Order of two Bloch levels at k = (1/2, 0, 1/2) in a rhombohedral lattice with space group R3̄m

A particle in the infinite continuum has H = −∇² + V, with

V = 0.6 C₁ − 0.4 C₂
C₁ = cos(x + z) + cos(y − z) + cos(x − y − z)
C₂ = cos(2x − z) + cos(2y + z) + cos(2x − 2y + z)

The coordinates are the phases bᵢ·r of the conventional cell's reciprocal basis, so ∇² = ∂x² + ∂x∂y + ∂y² + 0.75∂z², with energies in units of ħ²b₁²/2m. Reciprocal vectors G = (h, j, l) have integer entries with j + l − h divisible by 3, and |G|² = h² + hj + j² + 0.75l².

At Bloch vector k = (1/2, 0, 1/2), sector A is even under (x, y, z) → (x, x − y, z) and (−x, −x + y, −z). Sector B is odd under (−x, −x + y, −z) and (−x, −y, −z). Bound their lowest levels, E_A and E_B, and Δ = E_B − E_A.

Bounds are rounded outwards (lower ones down, upper ones up). Percentages, and bounds on Δ for this V, come from the printed numbers.

Term by term V ≥ −(0.6×3 + 0.4×3) = −3, and subdividing the cell proves V ≥ v = −1.81.

Sector A has symmetrized waves of kinetic energy 0.4375, 1.9375, 2.4375, …, of which 13 are needed.

function | kinetic energy t | mean square
f₁ = cos(x/2 + z/2) | 0.4375 | 1/2
f₂ = cos(3x/2 − y − z/2) + cos(x/2 + y − z/2) | 1.9375 | 1
f₃ = cos(x/2 − y) cos(3z/2) | 2.4375 | 1/4
f₄ = cos(3x/2 − 2y + z/2) + cos(x/2 − 2y − z/2) | 3.4375 | 1
f₅ = cos(3x/2 + 3z/2) | 3.9375 | 1/2
f₆ = cos(3x/2 − 3z/2) | 3.9375 | 1/2
f₇ = cos(5x/2 − y + z/2) + cos(3x/2 + y + z/2) | 4.9375 | 1
f₈ = cos(5x/2 − z/2) | 6.4375 | 1/2
f₉ = cos(5x/2 − 2y + 3z/2) + cos(x/2 + 2y + 3z/2) | 6.9375 | 1
f₁₀ = cos(5x/2 − 2y − 3z/2) + cos(x/2 + 2y − 3z/2) | 6.9375 | 1
f₁₁ = cos(3x/2 − 3y) cos(3z/2) | 8.4375 | 1/4
f₁₂ = cos(7x/2 − 3y + z/2) + cos(x/2 + 3y + z/2) | 10.9375 | 1
f₁₃ = cos(7x/2 − y − 3z/2) + cos(5x/2 + y − 3z/2) | 11.4375 | 1

C₁f₁ = (1/2) f₁ + (1/2) f₂ + f₃ + (1/2) f₅
C₂f₁ = (1/2) f₄ + (1/2) f₆ + (1/2) f₈ + (1/2) f₉
Vf₁ = 0.3 f₁ + 0.3 f₂ + 0.6 f₃ − 0.2 f₄ + 0.3 f₅ − 0.2 f₆ − 0.2 f₈ − 0.2 f₉
C₁f₂ = f₁ + f₃ + (1/2) f₄ + f₆ + (1/2) f₇ + (1/2) f₁₀
C₂f₂ = (1/2) f₂ + f₃ + (1/2) f₇ + f₁₁ + (1/2) f₁₂ + (1/2) f₁₃
Vf₂ = 0.6 f₁ − 0.2 f₂ + 0.2 f₃ + 0.3 f₄ + 0.6 f₆ + 0.1 f₇ + 0.3 f₁₀ − 0.4 f₁₁ − 0.2 f₁₂ − 0.2 f₁₃

So f₁ has energy θ = 0.4375 + 0.3 = 0.7375, and squared couplings (after normalization) w₂ = 0.3²×2 = 0.18, w₃ = 0.6²/2 = 0.18, w₄ = 0.2²×2 = 0.08, w₅ = 0.3² = 0.09, w₆ = 0.2² = 0.04, w₈ = 0.2² = 0.04 and w₉ = 0.2²×2 = 0.08. Orthogonal to f₁ and f₂, H ≥ t + v ≥ 2.4375 − 1.81 = 0.6275. So E = 0.11 is a lower bound if the Schur complement of H − E on f₁ and f₂ is nonnegative. Each other function lowers that by at most the product of its couplings over t + v − E, which leaves 1/2 × [[a, b], [b, c]], with
a = 0.6275 − 0.18/0.5175 − 0.08/1.5175 − 0.13/2.0175 − 0.04/4.5175 − 0.08/5.0175 ≥ 0.1377
c = 3.255 − 0.02/0.5175 − 0.18/1.5175 − 0.36/2.0175 − 0.02/3.0175 − 0.18/5.0175 − 0.08/6.5175 − 0.08/9.0175 − 0.08/9.5175 ≥ 2.8472
|b| = |0.6 − 0.06/0.5175 + 0.12/1.5175 + 0.12/2.0175| ≤ 0.6227
As a > 0 and ac ≥ b², E_A ≥ 0.11. From above, f₁ + u f₂ has energy (0.7375 + 1.2 u + 3.475 u²)/(1 + 2 u²), and u = −0.26 gives E_A ≤ 0.582.

Sector B starts at t = 0.4375, 1.9375, 2.4375, …, of which 13 are needed.

function | t | mean square
g₁ = sin(x/2 + z/2) | 0.4375 | 1/2
g₂ = sin(3x/2 − y − z/2) + sin(x/2 + y − z/2) | 1.9375 | 1
g₃ = cos(x/2 − y) sin(3z/2) | 2.4375 | 1/4
g₄ = sin(3x/2 − 2y + z/2) − sin(x/2 − 2y − z/2) | 3.4375 | 1
g₅ = sin(3x/2 + 3z/2) | 3.9375 | 1/2
g₆ = sin(3x/2 − 3z/2) | 3.9375 | 1/2
g₇ = sin(5x/2 − y + z/2) + sin(3x/2 + y + z/2) | 4.9375 | 1
g₈ = sin(5x/2 − z/2) | 6.4375 | 1/2
g₉ = sin(5x/2 − 2y + 3z/2) + sin(x/2 + 2y + 3z/2) | 6.9375 | 1
g₁₀ = sin(5x/2 − 2y − 3z/2) + sin(x/2 + 2y − 3z/2) | 6.9375 | 1
g₁₁ = cos(3x/2 − 3y) sin(3z/2) | 8.4375 | 1/4
g₁₂ = sin(7x/2 − 3y + z/2) + sin(x/2 + 3y + z/2) | 10.9375 | 1
g₁₃ = sin(7x/2 − y − 3z/2) + sin(5x/2 + y − 3z/2) | 11.4375 | 1

C₁g₁ = −(1/2) g₁ + (1/2) g₂ + g₃ + (1/2) g₅
C₂g₁ = −(1/2) g₄ − (1/2) g₆ + (1/2) g₈ + (1/2) g₉
Vg₁ = −0.3 g₁ + 0.3 g₂ + 0.6 g₃ + 0.2 g₄ + 0.3 g₅ + 0.2 g₆ − 0.2 g₈ − 0.2 g₉
C₁g₂ = g₁ − g₃ + (1/2) g₄ + g₆ + (1/2) g₇ + (1/2) g₁₀
C₂g₂ = −(1/2) g₂ − g₃ + (1/2) g₇ − g₁₁ + (1/2) g₁₂ + (1/2) g₁₃
Vg₂ = 0.6 g₁ + 0.2 g₂ − 0.2 g₃ + 0.3 g₄ + 0.6 g₆ + 0.1 g₇ + 0.3 g₁₀ + 0.4 g₁₁ − 0.2 g₁₂ − 0.2 g₁₃

Here θ = 0.4375 − 0.3 = 0.1375, and w₂ = 0.3²×2 = 0.18, w₃ = 0.6²/2 = 0.18, w₄ = 0.2²×2 = 0.08, w₅ = 0.3² = 0.09, w₆ = 0.2² = 0.04, w₈ = 0.2² = 0.04 and w₉ = 0.2²×2 = 0.08. Keeping g₁ and g₂, with E = −0.256 below 2.4375 − 1.81:
a = 0.3935 − 0.18/0.8835 − 0.08/1.8835 − 0.13/2.3835 − 0.04/4.8835 − 0.08/5.3835 ≥ 0.0696
c = 4.787 − 0.02/0.8835 − 0.18/1.8835 − 0.36/2.3835 − 0.02/3.3835 − 0.18/5.3835 − 0.08/6.8835 − 0.08/9.3835 − 0.08/9.8835 ≥ 4.4501
|b| = |0.6 + 0.06/0.8835 − 0.12/1.8835 − 0.12/2.3835| ≤ 0.5539
As a > 0 and ac ≥ b², E_B ≥ −0.256. From above, g₁ + u g₂ has energy (0.1375 + 1.2 u + 4.275 u²)/(1 + 2 u²), and u = −0.14 gives E_B ≤ 0.052.

So far −0.838 ≤ Δ ≤ −0.058, which already puts B lower. Now let P project on a sector's n functions of least kinetic energy, listed above or not. Ritz's upper bound ignores the rest. Schur's lower bound keeps the couplings to them, but lowers V to −1.81 among them. Aronszajn's lowers W = V + 1.81 ≥ 0 to WP(PWP)⁻¹PW, and also bounds the second level, which Temple's inequality needs.

sector | n | Ritz (upper) | Schur | Aronszajn | Temple | (upper − best lower)/splitting | time
A | 1 | 0.74 | −0.19 | −0.07 | no bound | 170% | 4 ms
A | 3 | 0.52 | 0.25 | 0.29 | 0.05 | 48% | 5 ms
A | 8 | 0.413 | 0.386 | 0.387 | 0.308 | 5.5% | 4 ms
A | 18 | 0.3943 | 0.3921 | 0.3922 | 0.3794 | 0.44% | 7 ms
A | 43 | 0.392490 | 0.392473 | 0.392473 | 0.392258 | 0.0036% | 8 ms
A | 97 | 0.39247448 | 0.39247445 | 0.39247445 | 0.39247389 | 6.3×10⁻⁶% | 26 ms
B | 1 | 0.14 | −0.46 | −0.34 | −3.57 | 101% | 5 ms
B | 3 | −0.025 | −0.112 | −0.106 | −0.199 | 17% | 6 ms
B | 8 | −0.061 | −0.091 | −0.089 | −0.136 | 5.9% | 5 ms
B | 18 | −0.0822 | −0.0834 | −0.0834 | −0.0878 | 0.25% | 7 ms
B | 43 | −0.083200 | −0.083211 | −0.083211 | −0.083303 | 0.0023% | 14 ms
B | 97 | −0.08321017 | −0.08321020 | −0.08321020 | −0.08321051 | 6.3×10⁻⁶% | 26 ms

Hence −0.47568468 ≤ Δ ≤ −0.47568462, and B is lower. Among all the levels at this k (uncertified), E_A is band 2 and E_B is band 1.

First-order perturbation theory gives Δ = −0.6. Second order gives 0.7375 − 0.18/1.5 − 0.18/2 − 0.08/3 − 0.13/3.5 − 0.04/6 − 0.08/6.5 ≈ 0.445 for A, which is provably too high, by about 11% of |Δ|. For B it gives 0.1375 − 0.18/1.5 − 0.18/2 − 0.08/3 − 0.13/3.5 − 0.04/6 − 0.08/6.5 ≈ −0.155, which is provably too low, by about 15% of |Δ|.

With λV in place of V, second order predicts Δ ≈ −0.6 λ.

λ | predicted | certified Δ
−1 | 0.600 | [0.475, 0.476]
0.25 | −0.150 | [−0.148, −0.147]
0.5 | −0.300 | [−0.282, −0.281]
1 | −0.600 | [−0.476, −0.475]
2 | −1.20 | [−0.612, −0.611]
4 | −2.40 | [−0.550, −0.549]